Ten quantum particles joined as a tree with six leaves: bounds from springs

Ten distinguishable particles of mass 1 move in the three-dimensional continuum at zero total momentum. They are bonded along 1–2, 1–3, 2–6, 3–4, 3–5, 6–7, 6–8, 6–9, 6–10, and H = Σpᵢ²/2mᵢ + Σ_bonds v(r), with ħ = 1. Bound the ground-state energy E for v = −1/√r and v = r⁴.

Bounds are rounded outwards (lower ones down, upper ones up), and the constants in their formulas in the safe direction. Percentages come from the printed numbers.

If the kinetic energy is at least Σap², with each p conjugate to its bond, then E is at least the sum of the lowest levels e(a) of ap² + v. The naive split divides each particle's 1/2m equally among its bonds. Any springs kr²/2 on the bonds give a split that wastes nothing: if their ground state has ⟨r²⟩ = (3/2)D on a bond, then a = kD²/2 and p = Σₗ⟨rₗ·r⟩pₗ/⟨r²⟩ (optimized Hall–Post). In the tables D, a and e are rounded down in turn, and sums count each bond of a row. For k = 1 the normal modes' z = ω² solve (z − 1)⁵(z⁴ − 13z³ + 54z² − 74z + 10) = 0, and are 0.151, 1, 1, 1, 1, 1, 2.61, 4.18, 6.06, so Σω = ΣD ≈ 11.51.
bonds | naive a | D | a
1–2 | 1/4 + 1/4 = 1/2 | 1.26636 | 0.80183
1–3 | 1/4 + 1/6 = 5/12 | 1.24714 | 0.77767
2–6 | 1/4 + 1/10 = 7/20 | 1.19166 | 0.71002
3–4, 3–5 | 1/6 + 1/2 = 2/3 | 1.32809 | 0.88191
6–7, 6–8, 6–9, 6–10 | 1/10 + 1/2 = 3/5 | 1.28731 | 0.82858

For v = −1/√r, scaling gives e(a) ≥ −0.438042/a^(1/3). The best springs obey k ∝ 1/D^(5/4), solved by iteration (0.1 s) and rounded.
bond | naive e | e at k = 1 | tuned k | D | a | e
1–2 | −0.5519 | −0.47151 | 0.87 | 1.3509 | 0.7938 | −0.47310
1–3 | −0.5865 | −0.47635 | 0.89 | 1.3307 | 0.7879 | −0.47427
2–6 | −0.6216 | −0.49102 | 1 | 1.2097 | 0.7316 | −0.48614
3–4 (×2) | −0.5015 | −0.45679 | 0.74 | 1.5384 | 0.8756 | −0.45788
6–7 (×4) | −0.5194 | −0.46638 | 0.82 | 1.4183 | 0.8247 | −0.46711
Summing over bonds gives E ≥ −4.8406 (naive), −4.21798 (k = 1) and −4.21771 (tuned k). Parabolas α + 0.0216 kr²/2 that touch v lie above it, so envelope theory gives Σα + (3/2)Σω ≤ −5.7859 + 15.7475 × √0.0216, and E ≤ −3.4714. A Gaussian with variances sD has ⟨H⟩ ≤ 3.9369/s − 7.1153/s^(1/4), so E ≤ −4.0949 at s = 2.88. Write it as exp(−ρ²/4s). Any function of this hyperradius ρ sees at most −0.58325∇² − 16.029/√ρ in 27 dimensions, the operator that reproduces those terms, so E ≤ −4.1098. On a tree, a product of two-body ground states has no cross terms, so E ≤ 9 e(1) ≤ −3.9423, as e(1) ≤ −0.438041.
Thus −4.21771 ≤ E ≤ −4.1098. Relative to the best upper bound, the three splits fall short by 18%, 2.6% and 2.6%, and the envelope misses by 16%. Tuning the springs closes under 1% of the gap left at k = 1.

For v = r⁴, scaling gives e(a) ≥ 3.79967 a^(2/3). The best springs obey k ∝ D, solved by iteration (0.1 s) and rounded.
bond | naive e | e at k = 1 | tuned k | D | a | e
1–2 | 2.393 | 3.2794 | 0.97 | 1.28795 | 0.80452 | 3.2867
1–3 | 2.119 | 3.2132 | 0.96 | 1.27080 | 0.77516 | 3.2063
2–6 | 1.887 | 3.0240 | 0.93 | 1.23041 | 0.70396 | 3.0068
3–4 (×2) | 2.899 | 3.4943 | 1 | 1.32906 | 0.88320 | 3.4977
6–7 (×4) | 2.703 | 3.3519 | 0.98 | 1.30112 | 0.82952 | 3.3545
Summing over bonds gives E ≥ 23.009 (naive), 29.9128 (k = 1) and 29.9132 (tuned k). Parabolas α + 3.99 kr²/2 that touch v lie below it, so envelope theory gives Σα + (3/2)Σω ≥ −8.527 + 17.058 × √3.99, and E ≥ 25.546. A Gaussian with variances sD has ⟨H⟩ ≤ 4.2646/s + 226.39 s², so E ≤ 30.291 at s = 0.211. Functions of its hyperradius see at most −0.63180∇² + 0.28914 ρ⁴ in 27 dimensions, so E ≤ 30.222. On a tree, a product of two-body ground states has no cross terms, so E ≤ 9 e(1) ≤ 34.198, as e(1) ≤ 3.79968.
Thus 29.9132 ≤ E ≤ 30.222. Relative to the best upper bound, the three splits fall short by 24%, 1.0% and 1.0%, and the envelope misses by 15%. Tuning the springs closes under 1% of the gap left at k = 1.